The order of the low levels of BeH₆⁸⁺ (centred octahedron, R = 1 bohr)

Two electrons move in the continuum around fixed nuclei: Be and H(2) are the poles of a regular octahedron and H(3), H(4), H(5) and H(6) go round its equator, all at a distance R from H(1) at its centre, where R = 1. In atomic units Ĥ = h₁ + h₂ + 1/r₁₂, with h = −∇²/2 − 1/r_H(1) − 4/r_Be − 1/r_H(2) − 1/r_H(3) − 1/r_H(4) − 1/r_H(5) − 1/r_H(6). Energies omit the nuclear repulsion, 5·1/1 + 4/1 + 8·1/1.4142 + 4·4/1.4142 + 2·1/2 + 4/2 ≈ 28.971. The point group is C4v, with H(1) at (0, 0, −0.30), Be at (0, 0, 0.70), H(2) at (0, 0, −1.30) and H(3) at (1.00, 0, −0.30) and the others placed by symmetry. Levels are numbered 1¹A₁, 2¹A₁, … in each sector. How much of their order can be proved?

Bounds are rounded outwards (lower ones down, upper ones up). Gaps come from the printed numbers.

The states of h below −4 are counted by the eigenvalues above 1 of its Birman–Schwinger kernel. Expanding that in 1428 Sturmians, with a bound on the rest, shows that eigenvalue number 12 is at most 0.946, so there are only 11: 5×a₁ + 2×e + b₁ + b₂. Gaussian orbitals |i⟩ approximate those, and 2×e + 4×a₁ + b₁ + b₂ more allow for correlation. Bounds on their residuals prove h ≥ Σ eᵢ|i⟩⟨i| − 4(1 − P), where P projects on all 21. These are the main ones used below, with their radius about the centre of charge, their mean inverse distance from each kind of centre (which shows where they sit) and their e:

orbital | √⟨r²⟩ | ⟨1/r_H(1)⟩ | ⟨1/r_Be⟩ | ⟨1/r_H(2)⟩ | ⟨1/r_H(3)⟩ | e
1a₁ | 0.783 | 1.07 | 3.92 | 0.52 | 0.73 | −12.402
2a₁ | 0.865 | 1.82 | 1.16 | 0.93 | 0.97 | −8.090
1e | 1.11 | 1.03 | 0.99 | 0.64 | 0.90 | −6.510
3a₁ | 1.34 | 1.04 | 0.88 | 1.40 | 0.74 | −5.382
4a₁ | 1.5 | 0.86 | 1.04 | 0.50 | 0.66 | −5.249

Without repulsion a configuration has its bare energy, the sum of its e. A state with an electron outside P is only known to lie above −12.402 − 4 = −16.402, a ceiling on every bound from these orbitals. Bazley's projection restores part of the repulsion: by Cauchy–Schwarz, 1/r₁₂ is at least the operator that is (Q r₁₂ Q)⁻¹ on a set Q of configurations and 0 elsewhere, so that replacement lowers every level. Here Q holds all 441 products, and the true Ĥ in the same space gives upper bounds (46 s). Each gap is relative to the level's distance below the one-electron ion at −12.401.

level | leading configuration (uncertified) | its bare energy | lower | upper | gap
1¹A₁ | (1a₁)² 97% | −12.402 − 12.402 = −24.804 | −22.743 | −22.514 | 2.3%
1³A₁ | 1a₁ 2a₁ 99% | −12.402 − 8.090 = −20.492 | −19.616 | −19.600 | 0.22%
2¹A₁ | 1a₁ 2a₁ 95% | −12.402 − 8.090 = −20.492 | −19.441 | −19.363 | 1.1%
1³E | 1a₁ 1e 98% | −12.402 − 6.510 = −18.912 | −18.048 | −18.027 | 0.37%
1¹E | 1a₁ 1e 96% | −12.402 − 6.510 = −18.912 | −17.983 | −17.946 | 0.67%
2³A₁ | 1a₁ 3a₁ 95% | −12.402 − 5.382 = −17.784 | −17.088 | −17.057 | 0.67%
3¹A₁ | 1a₁ 3a₁ 92% | −12.402 − 5.382 = −17.784 | −17.009 | −16.929 | 1.8%
3³A₁ | 1a₁ 4a₁ 94% | −12.402 − 5.249 = −17.651 | −16.831 | −16.804 | 0.61%
4¹A₁ | 1a₁ 4a₁ 89% | −12.402 − 5.249 = −17.651 | −16.757 | −16.699 | 1.3%

The same calculation puts every other level at −16.442 or above, so exactly 4·1 + 1·2 + 3·3 + 1·6 = 21 states lie lower, counting each level's spin and spatial degeneracy. The proved order is 1¹A₁ < 1³A₁ < 2¹A₁ < 1³E < 1¹E < 2³A₁ < 3¹A₁ < 3³A₁ < 4¹A₁.

Separate Temple–Lehmann bounds with correlated Gaussians narrow 1¹A₁ to [−22.52849, −22.52777], 1³A₁ to [−19.60847, −19.60166], 2¹A₁ to [−19.3727, −19.3695] and 1³E to [−18.03294, −18.03089].

Where one configuration makes up at least half of both a triplet and a singlet of the same symmetry, the best of these enclosures test Hund's rule. The means are those of the pure configuration in each spin:

configuration | levels | ⟨r₁₂⟩ | ⟨1/r₁₂⟩ | singlet − triplet | lower level
1a₁ 2a₁ | 1³A₁, 2¹A₁ | 1.25, 1.16 | 0.916, 1.17 | [0.22896, 0.23897] | triplet
1a₁ 1e | 1³E, 1¹E | 1.27, 1.20 | 0.919, 1.05 | [0.04789, 0.08694] | triplet
1a₁ 3a₁ | 2³A₁, 3¹A₁ | 1.68, 1.65 | 0.748, 0.882 | [0.048, 0.159] | triplet
1a₁ 4a₁ | 3³A₁, 4¹A₁ | 1.35, 1.32 | 0.869, 1.02 | [0.047, 0.132] | triplet